Magnetization steps of spins 1/2 and 3/2 on a triangular trapezohedron

Sites 1…6 have spin s = 3/2; sites 7, 8 have spin s = 1/2. H = Σ J Sᵢ·Sⱼ over 12 bonds:
J = 2 on 1–2, 1–6, 2–3, 3–4, 4–5, 5–6
J = 1 on 1–7, 2–8, 3–7, 4–8, 5–7, 6–8
Bound the lowest energy E(S) of each total spin. With M the total Sᶻ, which M are provably the ground state's in H − hM?

Bounds on E(S) are rounded outwards (lower ones down, upper ones up), and the largest ε is rounded up. Gaps, steps and percentages come from the printed numbers.

The polarized state has E(10) = 6×4.5 + 6×0.75 = 31.5. A magnon Σ uᵢS⁻ᵢ lowers this by ε if εuᵢ = Σⱼ J sⱼ(uᵢ − uⱼ). Here Σⱼ J sⱼ is 6.5 on {1…6} and 4.5 on {7,8}, which leads to ε(ε − 7/2)²(ε − 5)(ε − 19/2)²(ε² − 17ε + 54) = 0. The largest ε is the top root of ε² − 17ε + 54, just under 12.7721. With each spin split into 2s spins 1/2, magnons are bosons whose hard cores and SᶻSᶻ repulsion (J > 0) only raise the energy, so E(10 − k) ≥ 31.5 − 12.7721k, and ε is the saturation field.

For S = 4, split H − 6M into solvable pieces and their symmetry images, whose minima add up to a lower bound. S(A) sums the spins on the sites A, and a ⊗ b → c gives the sizes of two spins and of their sum. M′ is a piece's own M:
  S₁·S₂ − M′ is least at 3/2 ⊗ 3/2 → 0: −3.75 − 1×0 = −3.75; likewise S₁·S₆, S₂·S₃, S₃·S₄, S₄·S₅ and S₅·S₆
  0.5 S₁·S(2,7) − M′ is least at 3/2 ⊗ 2 → 3/2: 0.5×(−3) − 1×(3/2) = −3 [12 images]
Bonds in several pieces get their full J: 1 + 2×0.5 = 2 on 1–2; 2×0.5 = 1 on 1–7 (and bonds equivalent by symmetry). The pieces' fields total 6×1 = 6 on every site. The sum is −6×3.75 − 12×3 = −58.5, so at M = S, E(S) ≥ −58.5 + 6S.

A moment bound minimizes ⟨H⟩ requiring only ⟨O†O⟩ ≥ 0 for spin polynomials O of a given degree (at degree 3, scalars and vectors on connected sites), and that S² acts as S(S+1) in the moments used. From degree 2 it also uses two facts about a sector's lowest state: ⟨[H, Sᵢ·Sⱼ×Sₖ]⟩ = 0, and ⟨[O, [H, O]]⟩ ≥ 0 for O = Σ c Sᵢ·Sⱼ. At S = 4 the sizes are 6 (<0.1 s), 50 (<0.1 s) and 209 (0.2 s) moments. Certified bounds on E(S), with the pieces retuned for each S:
S | multiplets | magnons ≥ | pieces ≥ | degree 1 ≥ | degree 2 ≥ | degree 3 ≥ | trial ≤
9 | 7 | 18.727 | 18.500 | −0.144 | 18.430 | 18.727 | 18.728
8 | 26 | 5.955 | 5.500 | −11.284 | 6.690 | 7.078 | 7.092
7 | 70 | −6.817 | −7.500 | −21.136 | −3.716 | −3.320 | −3.279
6 | 149 | −19.589 | −16.500 | −29.711 | −12.787 | −12.426 | −12.372
5 | 259 | −32.361 | −25.500 | −37.020 | −20.522 | −20.220 | −20.163
4 | 376 | −45.133 | −34.500 | −43.075 | −26.926 | −26.690 | −26.640
3 | 456 | −57.905 | −39.000 | −47.892 | −32.013 | −31.833 | −31.794
2 | 450 | −70.677 | −40.500 | −51.487 | −35.791 | −35.657 | −35.630
1 | 334 | −83.449 | −40.500 | −53.873 | −38.278 | −38.181 | −38.166
0 | 124 | −96.221 | −40.500 | −55.063 | −39.497 | −39.427 | −39.425

Relative to the spectrum's width, about 31.5 + 39.425 = 70.925, the worst gaps to the trial energies are 80% for magnons (at S = 0), 11% for pieces (at S = 4), 27% for degree 1 (at S = 9), 0.62% for degree 2 (at S = 7) and 0.080% for degree 3 (at S = 5).

M = S is lowest wherever its trial energy − hS is below the lower bound − hS′ of every other spin S′. That proves these steps below saturation:
  M = 0 between h = 0 and −38.181 + 39.425 = 1.244
  M = 1 between h = −38.166 + 39.427 = 1.261 and −35.657 + 38.166 = 2.509
  M = 2 between h = −35.63 + 38.181 = 2.551 and −31.833 + 35.63 = 3.797
  M = 3 between h = −31.794 + 35.657 = 3.863 and −26.69 + 31.794 = 5.104
  M = 4 between h = −26.64 + 31.833 = 5.193 and −20.22 + 26.64 = 6.42
  M = 5 between h = −20.163 + 26.69 = 6.527 and −12.426 + 20.163 = 7.737
  M = 6 between h = −12.372 + 20.22 = 7.848 and −3.32 + 12.372 = 9.052
  M = 7 between h = −3.279 + 12.426 = 9.147 and 7.078 + 3.279 = 10.357
  M = 8 between h = 7.092 + 3.32 = 10.412 and 18.727 − 7.092 = 11.635
  M = 9 between h = 18.728 − 7.078 = 11.65 and 31.5 − 18.728 = 12.772
The widest of these, at 1/10 of the full M, spans 9.8% of the saturation field. The graph is bipartite, so Lieb–Mattis gives S = 0 at h = 0 without any numerics.